Bounds on the spin states of a ligand-bridged chain of three spin-1/2 ions

The cluster has five orbitals and seven electrons, with model parameters in eV:
- ions A, B and C: orbital d₁ at ε = −3; U = 6
- ligands L and M: orbital p at ε = 0; no interaction
Each atom has Σ εᵢnᵢ + U Σ nᵢ↑nᵢ↓. The hopping −t Σσ (c†ᵢσ cⱼσ + h.c.) has t = 1.2 for A(d₁)–L(p), B(d₁)–L(p), B(d₁)–M(p) and C(d₁)–M(p).

E(S) is this finite model's lowest energy with total spin S, measured from −9 eV, the rounded minimum without hopping. Which spin is lowest, and how much of the Hilbert space does a proof need?

Bounds are rounded outwards (lower ones down, upper ones up, after a tiny safety margin that can shift even round values). Differences and percentages come from the printed numbers.

Write n(s) for an atom with n electrons and spin s. The atomic multiplets used below are
- A, B and C: 0(0) at 0; 1(1/2) at −3; 2(0) at 0
- L and M: 0 for any filling

Sort the states of spin S into classes by the multiplet on each atom, merging classes that differ by a symmetry of the bond pattern. If a state's parts have lengths xₖ, then ⟨H⟩ ≥ Σ fₖxₖ² − 2Σ τₖₗxₖxₗ, where fₖ is class k's atomic energy and τₖₗ, for l < k, is the norm of the hopping between two classes. So this comparison matrix's lowest eigenvalue bounds E(S) from below. The matrix has 16 classes for S = 1/2 and six classes for S = 3/2.

class | A L B M C | f | τ to earlier rows, S = 1/2 | τ to earlier rows, S = 3/2 | x² at the bound, S = 1/2 | true weight
1 | 1(1/2) 2(0) 1(1/2) 2(0) 1(1/2) | 0 | – | – | 0.526 | 0.559
2 | 1(1/2) 2(0) 2(0) 1(1/2) 1(1/2) | 3 | 1.70 to 1 | 1.70 to 1 | 0.148 | 0.146
3 | 2(0) 1(1/2) 1(1/2) 2(0) 1(1/2) | 3 | 1.70 to 1 | 1.70 to 1 | 0.195 | 0.188
4 | 2(0) 2(0) 1(1/2) 1(1/2) 1(1/2) | 3 | – | – | 0.014 | 0.009
5 | 1(1/2) 2(0) 2(0) 2(0) 0(0) | 6 | 1.70 to 2 | no such state | 0.008 | 0.007
6 | 2(0) 0(0) 2(0) 2(0) 1(1/2) | 6 | 1.70 to 2, 1.70 to 3 | no such state | 0.035 | 0.030
7 | 2(0) 1(1/2) 1(1/2) 1(1/2) 2(0) | 6 | 1.70 to 3 | 1.70 to 3 | 0.016 | 0.015
8 | 2(0) 1(1/2) 2(0) 1(1/2) 1(1/2) | 6 | 1.20 to 2, 1.20 to 3, 1.20 to 4 | 1.20 to 2, 1.20 to 3, 1.20 to 4 | 0.028 | 0.025
9 | 2(0) 2(0) 0(0) 2(0) 1(1/2) | 6 | 1.70 to 3, 1.70 to 4 | no such state | 0.016 | 0.012
10 | 2(0) 2(0) 1(1/2) 0(0) 2(0) | 6 | 1.70 to 4 | no such state | 0.002 | 0.001
11 | 2(0) 2(0) 1(1/2) 2(0) 0(0) | 6 | 1.70 to 4 | no such state | 0.001 | 0.0005
12 | 2(0) 2(0) 2(0) 0(0) 1(1/2) | 6 | 1.70 to 4 | no such state | 0.0007 | 0.0004
13 | 2(0) 1(1/2) 2(0) 0(0) 2(0) | 9 | 1.20 to 6, 2.08 to 7, 1.70 to 8, 1.20 to 10 | no such state | 0.006 | 0.005
14 | 2(0) 1(1/2) 2(0) 2(0) 0(0) | 9 | 1.20 to 5, 1.70 to 8, 1.20 to 11 | no such state | 0.002 | 0.001
15 | 2(0) 2(0) 0(0) 1(1/2) 2(0) | 9 | 2.08 to 7, 1.20 to 9, 1.20 to 10 | no such state | 0.002 | 0.001
16 | 2(0) 2(0) 2(0) 1(1/2) 0(0) | 9 | 1.20 to 11, 1.20 to 12 | no such state | 0.00004 | 0.00002

With their entries unrounded, the matrices' lowest eigenvalues are at least −1.935 and −1.485. Next, keep all states below a cut in f. Alone they give an upper bound. Keeping their coupling to the rest, whose own block is replaced by floors from its comparison matrix, gives a lower bound. For S = 1/2 the cuts keep 2 and 14 of 40 states. The last row is a verified diagonalization, and the others took 0.09 s in all.

method | E(1/2) | E(3/2)
classes by charge alone | ≥ −1.935 | ≥ −1.485
classes by multiplet | ≥ −1.935 | ≥ −1.485
cut at 1 eV | [−1.935, 0.001] | [−1.485, 0.001]
cut at 6 eV | [−1.935, −1.330] | [−1.485, −1.330]
all states | [−1.8361, −1.8360] | [−1.4842, −1.4841]

For S = 1/2 the multiplet bound misses the last row's upper end by 0.099 eV, or 5.4% of |E(1/2)|, which measures the gain from hopping. Making the true state's couplings between classes all negative changes nothing, so the slack comes from its parts not attaining the norms and floors. The ground state is a doublet, and the quartet is 351.8 to 352.0 meV higher. Given its upper bound, the rows down to classes by charge alone already exclude the other spin shown.

With every hopping scaled, the bound by multiplet and a numerical eigenvector give these brackets.

factor | E(1/2) | E(3/2) | width/|E(1/2)|
0.25 | [−0.12055, −0.11970] | [−0.11716, −0.11715] | 0.71%
0.5 | [−0.487, −0.475] | [−0.44038, −0.44037] | 2.5%
1.5 | [−4.076, −3.833] | [−2.80285, −2.80284] | 6.3%
2 | [−6.543, −6.157] | [−4.24948, −4.24947] | 6.3%